Density-matrix bounds for carbonyl fluoride (COF₂) as its C–F bonds stretch, (6e, 6o)

The model geometry is planar C2v, with these bond lengths in Å: each C–F 1.32; C–O 1.16. Angle: F1–C–F2 107°. From there C–F1 and C–F2 are set to r = 1.1, 1.32, 1.6, 1.9, 2.2, 2.6 and 3.3 Å, the pieces moving rigidly. At each point H is the Coulomb Hamiltonian of 6 electrons in the 6 natural orbitals of a ¹A₁ CASSCF/cc-pVDZ solution, with 13 inner orbitals (7 a₁, 1 a₂, 1 b₁, 4 b₂) kept full. This finite model is defined by its integrals in double precision, and its lower bounds say nothing about the continuum.

Orbitals at 1.32 Å (C2v labels; main atomic weights):
1 (a₁): σ(C–F); F 2p 66%, C 2s 17%
2 (b₂): σ(C–F); F 2p 74%, C 2p 20%
3 (b₁): π(C–O); O 2p 68%, C 2p 30%
4 (b₁): π*(C–O); C 2p 58%, O 2p 31%
5 (a₁): σ*(C–F); C 2s 39%, F 2p 27%
6 (b₂): σ*(C–F); C 2p 50%, F 2p 17%, non-valence 19%

E(r) is H's lowest singlet eigenvalue, in millihartree (mEh) from −311.631 hartree. The correlation energy will mean its depth below the restricted Hartree–Fock solution of H that is reached from Φ, the closed-shell determinant of these orbitals with most weight in that state. How do the lower bounds hold up along this path, and do MP2 or coupled cluster fall below them?

Energy bounds are rounded outwards (lower ones down, upper ones up), and MP2, CCSD and CCSD(T) energies towards E. The bounds' gaps, and the percentages that follow, come from the printed numbers, and are rounded up where marked ≤.

⟨H⟩ is linear in the one- and two-electron density matrices (the moments), so its minimum under conditions that every state obeys is a lower bound, here certified in interval arithmetic. The minimizing moments are called the optimum. With annihilators a, occupations n = a†a and their total N, ⟨B†B⟩ ≥ 0 for any linear combination B of monomials aa (D), a†a† (Q) or a†a (G). For aaa (T1) or a†aa (T2), the three-electron terms cancel in ⟨B†B + BB†⟩ ≥ 0. The moments are spin-invariant, and obey the sum rules ⟨X(N − 6)⟩ = ⟨XS_z⟩ = 0 for X = 1 or a†a.

Full CI gives the trial state Ψ (¹A₁), which is numerically exact, so the gaps below are the lower bounds' own slack.
r | natural occupations | weight of Φ | correlation energy | E ≤
1.1 Å | 1.99 1.99 1.97 0.03 0.01 0.01 | 0.98 | 51.2 | 68.236
1.32 Å | 1.98 1.98 1.95 0.05 0.02 0.01 | 0.95 | 76.7 | −77.187
1.6 Å | 1.95 1.94 1.92 0.09 0.06 0.04 | 0.91 | 118 | −4.117
1.9 Å | 1.94 1.91 1.68 0.34 0.07 0.07 | 0.77 | 185 | 89.150
2.2 Å | 1.95 1.95 1.20 0.80 0.06 0.04 | 0.57 | 297 | 113.063
2.6 Å | 1.97 1.95 1.03 0.97 0.05 0.03 | 0.50 | 415 | 104.308
3.3 Å | 1.97 1.95 1.00 1.00 0.05 0.03 | 0.48 | 465 | 100.655

Lower bounds, with each gap as a share of the correlation energy:
r | DQ | DQG | DQG+T1 | DQG+T1+T2
1.1 Å | 37.9 (59%) | 67.170 (2.1%) | 68.177 (0.12%) | 68.234 (≤ 0.0040%)
1.32 Å | −145.5 (89%) | −79.91 (3.6%) | −77.450 (0.34%) | −77.205 (0.023%)
1.6 Å | −114.8 (94%) | −10.06 (5.0%) | −5.242 (0.95%) | −4.225 (0.092%)
1.9 Å | −22.6 (60%) | 77.12 (6.5%) | 86.36 (1.5%) | 88.858 (0.16%)
2.2 Å | −54.2 (56%) | 103.62 (3.2%) | 111.295 (0.60%) | 112.871 (0.065%)
2.6 Å | −81.8 (45%) | 100.50 (0.92%) | 103.896 (0.099%) | 104.281 (0.0065%)
3.3 Å | −108 (45%) | 98.746 (0.41%) | 100.593 (0.013%) | 100.653 (≤ 0.00044%)
mean seconds | 0.07 | 0.1 | 0.2 | 0.7

Next is the DQG optimum, uncertified. An eigenvalue is the least value of a condition's mean square over B with coefficients of norm 1 (– if above −10⁻⁵).
r | DQG gap | largest difference from Ψ's occupations | T1 eigenvalue | T2 eigenvalue | gap closed by T1
1.1 Å | 1.066 | 0.0007 | −0.00095 | −0.0020 | 94%
1.32 Å | 2.723 | 0.0020 | −0.0024 | −0.0045 | 90%
1.6 Å | 5.943 | 0.0062 | −0.0070 | −0.012 | 81%
1.9 Å | 12.03 | 0.015 | −0.018 | −0.029 | 77%
2.2 Å | 9.443 | 0.027 | −0.015 | −0.024 | 81%
2.6 Å | 3.808 | 0.015 | −0.010 | −0.017 | 89%
3.3 Å | 1.909 | 0.0048 | −0.014 | −0.025 | 97%

At 1.32 Å, Ψ has the leading weights |222000⟩ 0.955, |220200⟩ 0.025, |112011⟩ 0.0083 (digits are occupations of that point's natural orbitals, in order). The DQG optimum violates T1, for example on orbitals 1 [σ(C–F)], 3 [π(C–O)], 4 [π*(C–O)] and 5 [σ*(C–F)]. Take B₁ = a₅↑a₃↓a₃↑ and B₂ = a₄↑a₃↑a₁↓ (braces are anticommutators).
rounded mean of | Ψ | DQG
{B₁†, B₁} = n₃↑n₃↓n₅↑ + (1−n₃↑)(1−n₃↓)(1−n₅↑) = 1 − n₃↑ − n₃↓ − n₅↑ + n₃↑n₃↓ + n₃↑n₅↑ + n₃↓n₅↑ | 0.0369 | 0.0353
{B₂†, B₂} = n₁↓n₃↑n₄↑ + (1−n₁↓)(1−n₃↑)(1−n₄↑) | 0.0003 | −0.0001
{B₁†, B₂} = −[n₃↑ + (1−n₃↑)]a†₃↓a†₅↑a₄↑a₁↓ = −a†₃↓a†₅↑a₄↑a₁↓ | −0.0029 | −0.0062
The last column's −0.0001 for B₂ is already impossible, and the cross term makes it worse. For B = B₁ + 4B₂, ⟨B†B + BB†⟩ = 0.0353 − 16×0.0001 − 8×0.0062 = −0.0159, against 0.0185 in Ψ. Alone, this 2×2 block gives E ≥ −79.58, closing 12% of the gap.

That optimum also violates T2, for example on orbitals 1 [σ(C–F)], 3 [π(C–O)], 4 [π*(C–O)] and 5 [σ*(C–F)]. Take B₁ = a†₁↓a₃↓a₃↑ and B₂ = a†₅↓a₄↓a₃↑.
rounded mean of | Ψ | DQG
{B₁†, B₁} = (1−n₁↓)n₃↑n₃↓ + n₁↓(1−n₃↑)(1−n₃↓) = n₁↓ − n₁↓n₃↑ − n₁↓n₃↓ + n₃↑n₃↓ | 0.0338 | 0.0323
{B₂†, B₂} = n₃↑n₄↓(1−n₅↓) + (1−n₃↑)(1−n₄↓)n₅↓ | 0.0005 | −0.0004
{B₁†, B₂} = [n₃↑ + (1−n₃↑)]a†₃↓a†₅↓a₄↓a₁↓ = a†₃↓a†₅↓a₄↓a₁↓ | 0.0032 | 0.0060
The last column's −0.0004 for B₂ is already impossible, and the cross term makes it worse. For B = B₁ − 4B₂, ⟨B†B + BB†⟩ = 0.0323 − 16×0.0004 − 8×0.0060 = −0.0221, against 0.0162 in Ψ. Alone, this 2×2 block gives E ≥ −79.60, closing 11% of the gap.

At 1.9 Å, where the DQG gap is largest in mEh, Ψ has the leading weights |222000⟩ 0.772, |220200⟩ 0.127, |211101⟩ 0.048. The DQG optimum violates T2, for example on orbitals 1 [π(C–O)] and 2, 3 [σ(C–F)]. Take B₁ = a†₃↓a₂↑a₁↑ and B₂ = a†₂↓a₃↑a₁↑.
rounded mean of | Ψ | DQG
{B₁†, B₁} = n₁↑n₂↑(1−n₃↓) + (1−n₁↑)(1−n₂↑)n₃↓ = n₃↓ + n₁↑n₂↑ − n₁↑n₃↓ − n₂↑n₃↓ | 0.132 | 0.148
{B₂†, B₂} = n₁↑(1−n₂↓)n₃↑ + (1−n₁↑)n₂↓(1−n₃↑) | 0.019 | 0.002
{B₁†, B₂} = −[n₁↑ + (1−n₁↑)]a†₂↑a†₂↓a₃↓a₃↑ = −a†₂↑a†₂↓a₃↓a₃↑ | −0.037 | −0.044
In the last column the cross term's size exceeds the Cauchy–Schwarz limit √(0.148×0.002) = 0.017. For B = B₁ + 3B₂, ⟨B†B + BB†⟩ = 0.148 + 9×0.002 − 6×0.044 = −0.098, against 0.081 in Ψ. Alone, this 2×2 block gives E ≥ 77.57, closing 3.7% of the gap.

That optimum also violates T1, for example on orbitals 1 [π(C–O)], 2, 3 [σ(C–F)] and 4, 6 [σ*(C–F)]. Take B₁ = a₄↑a₂↑a₁↓ and B₂ = a₆↑a₃↑a₁↓.
rounded mean of | Ψ | DQG
{B₁†, B₁} = n₁↓n₂↑n₄↑ + (1−n₁↓)(1−n₂↑)(1−n₄↑) = 1 − n₁↓ − n₂↑ − n₄↑ + n₁↓n₂↑ + n₁↓n₄↑ + n₂↑n₄↑ | 0.136 | 0.150
{B₂†, B₂} = n₁↓n₃↑n₆↑ + (1−n₁↓)(1−n₃↑)(1−n₆↑) | 0.014 | 0.001
{B₁†, B₂} = [n₁↓ + (1−n₁↓)]a†₂↑a†₄↑a₆↑a₃↑ = a†₂↑a†₄↑a₆↑a₃↑ | 0.035 | 0.034
In the last column the cross term's size exceeds the Cauchy–Schwarz limit √(0.150×0.001) = 0.012. For B = B₁ − 3B₂, ⟨B†B + BB†⟩ = 0.150 + 9×0.001 − 6×0.034 = −0.045, against 0.052 in Ψ. Alone, this 2×2 block gives E ≥ 77.35, closing 1.9% of the gap.

At 3.3 Å, Ψ has the leading weights |222000⟩ 0.480, |220200⟩ 0.480, |202020⟩ 0.012. The DQG optimum violates T2, for example on orbitals 1 [on C], 2 [π(C–O)], 3 [nonbonding] and 6 [mixed]. Take B₁ = a†₂↓a₃↑a₁↓ and B₂ = a†₂↓a₆↑a₁↓.
rounded mean of | Ψ | DQG
{B₁†, B₁} = n₁↓(1−n₂↓)n₃↑ + (1−n₁↓)n₂↓(1−n₃↑) = n₂↓ − n₁↓n₂↓ + n₁↓n₃↑ − n₂↓n₃↑ | 0.020 | 0.013
{B₂†, B₂} = n₁↓(1−n₂↓)n₆↑ + (1−n₁↓)n₂↓(1−n₆↑) | 0.002 | −0.001
{B₁†, B₂} = [n₁↓(1−n₂↓) − (1−n₁↓)n₂↓]a†₃↑a₆↑ = (n₁↓ − n₂↓)a†₃↑a₆↑ | 0.000 | −0.010
The last column's −0.001 for B₂ is already impossible, and the cross term makes it worse. For B = B₁ + B₂, ⟨B†B + BB†⟩ = 0.013 − 0.001 − 2×0.010 = −0.008, against 0.022 in Ψ. Alone, this 2×2 block, the better of two tried, gives E ≥ 98.839, closing 4.9% of the gap.

MP2, CCSD (iterated from the CISD amplitudes) and CCSD(T) are floating-point values for the same H, on the restricted Hartree–Fock solution that Φ relaxes to. A value below a lower bound is marked with the first rung that shows it. A ? means that the printed bounds do not decide. Unmarked values lie above E.
r | HOMO–LUMO gap (hartree) | MP2 | CCSD | CCSD(T)
1.1 Å | 1.02 | 83.6 | 68.243 | 68.236 ?
1.32 Å | 0.91 | −51.5 | −77.124 | −77.193 ?
1.6 Å | 0.82 | 40.1 | −3.68 | −4.127 ?
1.9 Å | 0.48 | 167.7 | 90.47 | 88.28 < DQG+T1+T2
2.2 Å | 0.29 | 234.3 | 110.9 < DQG+T1 | 108.2 < DQG+T1
2.6 Å | 0.16 | 77.2 < DQG | 104.94 | 101.8 < DQG+T1
3.3 Å | 0.10 | −333.2 < DQ | 100.791 | 100.560 < DQG+T1
CCSD(T) is below this H's exact energy at 1.9 Å, 2.2 Å, 2.6 Å and 3.3 Å, at 2.2 Å by at least 112.871 − 108.2 = 4.671 mEh (1.6% of the correlation energy). CCSD is below this H's exact energy at 2.2 Å, by at least 112.871 − 110.9 = 1.971 mEh (0.66% of the correlation energy). MP2 is below this H's exact energy at 2.6 Å and 3.3 Å, at 3.3 Å by at least 100.653 − (−333.2) = 433.853 mEh (93% of the correlation energy).

One point's lower bound and another's upper bound enclose E(3.3 Å) − E(1.32 Å), which the trial energies put at 177.842.
conditions | at least | at most | width over that
DQG | 98.746 − (−77.187) = 175.933 | 100.655 − (−79.91) = 180.565 | 2.6%
DQG+T1 | 100.593 − (−77.187) = 177.78 | 100.655 − (−77.450) = 178.105 | 0.18%
DQG+T1+T2 | 100.653 − (−77.187) = 177.84 | 100.655 − (−77.205) = 177.86 | 0.011%
DQG proves that 1.32 Å is the lowest of these points in this orbital space, whereas DQ cannot rule out 1.6 Å, 2.6 Å or 3.3 Å.